Spectral gap of a quantum graph with 13 vertices and 21 wires

The wires are AB, AD, BC, CF, CM, DE, DJ, EG, EH, FG, FH, IK, IL, JK, KL of length 1; AH, BD, DL, GI, HL, IJ of length 3. The Hamiltonian is −d²/dx², with ψ continuous and outgoing slopes that add up to zero at each vertex, so λ₁ = 0. Bound the gap λ₂. How far does it rise when two vertices are merged?

Bounds are rounded outwards (lower ones down, upper ones up). Percentages and ratios come from the printed bounds.

Cutting CM disconnects the graph, so rearrangement compares it only with an interval of the same length 33 (Nicaise): λ₂ ≥ π²/1089 ≥ 0.00906.

From above, take ψ linear on each wire, with A = 7, B = 10, C = 11, D = 1, E = 3, F = 7, G = 3, H = 5, I = −10, J = −7, K = −10, L = −9, M = 12.

wire | ℓ | ∫ψ′² | ∫ψ | ∫ψ²
AB | 1 | 9 | 17/2 | 73
AD | 1 | 36 | 4 | 19
AH | 3 | 4/3 | 18 | 109
BC | 1 | 1 | 21/2 | 331/3
BD | 3 | 27 | 33/2 | 111
CF | 1 | 16 | 9 | 247/3
CM | 1 | 1 | 23/2 | 397/3
DE | 1 | 4 | 2 | 13/3
DJ | 1 | 64 | −3 | 43/3
DL | 3 | 100/3 | −12 | 73
EG | 1 | 0 | 3 | 9
EH | 1 | 4 | 4 | 49/3
FG | 1 | 16 | 5 | 79/3
FH | 1 | 4 | 6 | 109/3
GI | 3 | 169/3 | −21/2 | 79
HL | 3 | 196/3 | −6 | 61
IJ | 3 | 3 | −51/2 | 219
IK | 1 | 0 | −10 | 100
IL | 1 | 1 | −19/2 | 271/3
JK | 1 | 9 | −17/2 | 73
KL | 1 | 1 | −19/2 | 271/3
all | 33 | 1057/3 | 7/2 | 4588/3

With its mean removed, λ₂ ≤ (1057/3)/(4588/3 − (7/2)²/33) = 46508/201823 ≤ 0.2305.

On all such functions, ∫ψ′² − 0.21∫ψ² has the diagonal (1.983, 1.983, 2.79, 3.037, 2.79, 2.79, 1.983, 2.107, 2.107, 1.983, 2.79, 2.107, 0.93) and the off-diagonals −1.035 for ℓ = 1 and −0.4383 for ℓ = 3. Of its pivots 1.98, 1.44, 2.05, 1.59, 2.12, 2.16, 0.868, −1.99, 2.12, 2.17, 1.74, 1.39, 0.157, one is negative, so these functions' gap exceeds 0.21. The rest of a general ψ vanishes at the vertices, adds its energy without a cross term, and costs at least π²/9. By Cauchy–Schwarz, 1/λ₂ ≤ 1/0.21 + 9/π², so λ₂ ≥ 0.1762. Dividing the wires into equal elements, the same two arguments give:

length | nodes | lower | upper | width/upper | time
1 | 25 | 0.2115 | 0.2162 | 2.2% | 2 ms
1/2 | 58 | 0.2121 | 0.2134 | 0.61% | 3 ms
1/4 | 124 | 0.21231 | 0.21260 | 0.14% | 10 ms
1/8 | 256 | 0.212349 | 0.212421 | 0.034% | 50 ms

On a wire of length ℓ, a solution of energy k² is fixed by its end values, which allows an exact count. The number of levels below k² is Σ⌊kℓ/π⌋ plus the number of negative Gaussian pivots of the vertex matrix with diagonal Σ cot kℓ and off-diagonals −1/sin kℓ.

Here every kℓ is below π, so only the pivots count.

k | pivots, A to M | count
0.46082 | 4.22, 3.02, 4.37, 2.97, 4.34, 4.55, 1.59, −8.21, 4.34, 4.32, 3.48, 2.23, 0.00019 | 1
0.46083 | 4.22, 3.02, 4.37, 2.97, 4.34, 4.55, 1.59, −8.21, 4.34, 4.32, 3.48, 2.23, −6.9×10⁻⁵ | 2

The count alone gives 0.2123550 ≤ λ₂ ≤ 0.2123643, and its lower bound is 23 times the first one.

Merging is one constraint, so the new gap lies between λ₂ and λ₃. The same count gives λ₃ ≤ 0.4281, and is repeated for eight of the 78 pairs, starting where the trial ψ differs most.

merged | trial ψ at its vertices | new λ₂ ≥ | new λ₂ ≤ | change of midpoint
I with M | −10, 12 | 0.33989 | 0.33990 | +60%
A with I | 7, −10 | 0.35005 | 0.35006 | +65%
H with L | 5, −9 | 0.30737 | 0.30738 | +45%
C with D | 11, 1 | 0.24504 | 0.24505 | +15%
B with G | 10, 3 | 0.22616 | 0.22617 | +6.5%
C with F | 11, 7 | 0.22066 | 0.22067 | +3.9%
D with G | 1, 3 | 0.21327 | 0.21328 | +0.43%
I with K | −10, −10 | 0.21275 | 0.21276 | +0.19%

Among these, the largest rise is 65%, for A with I.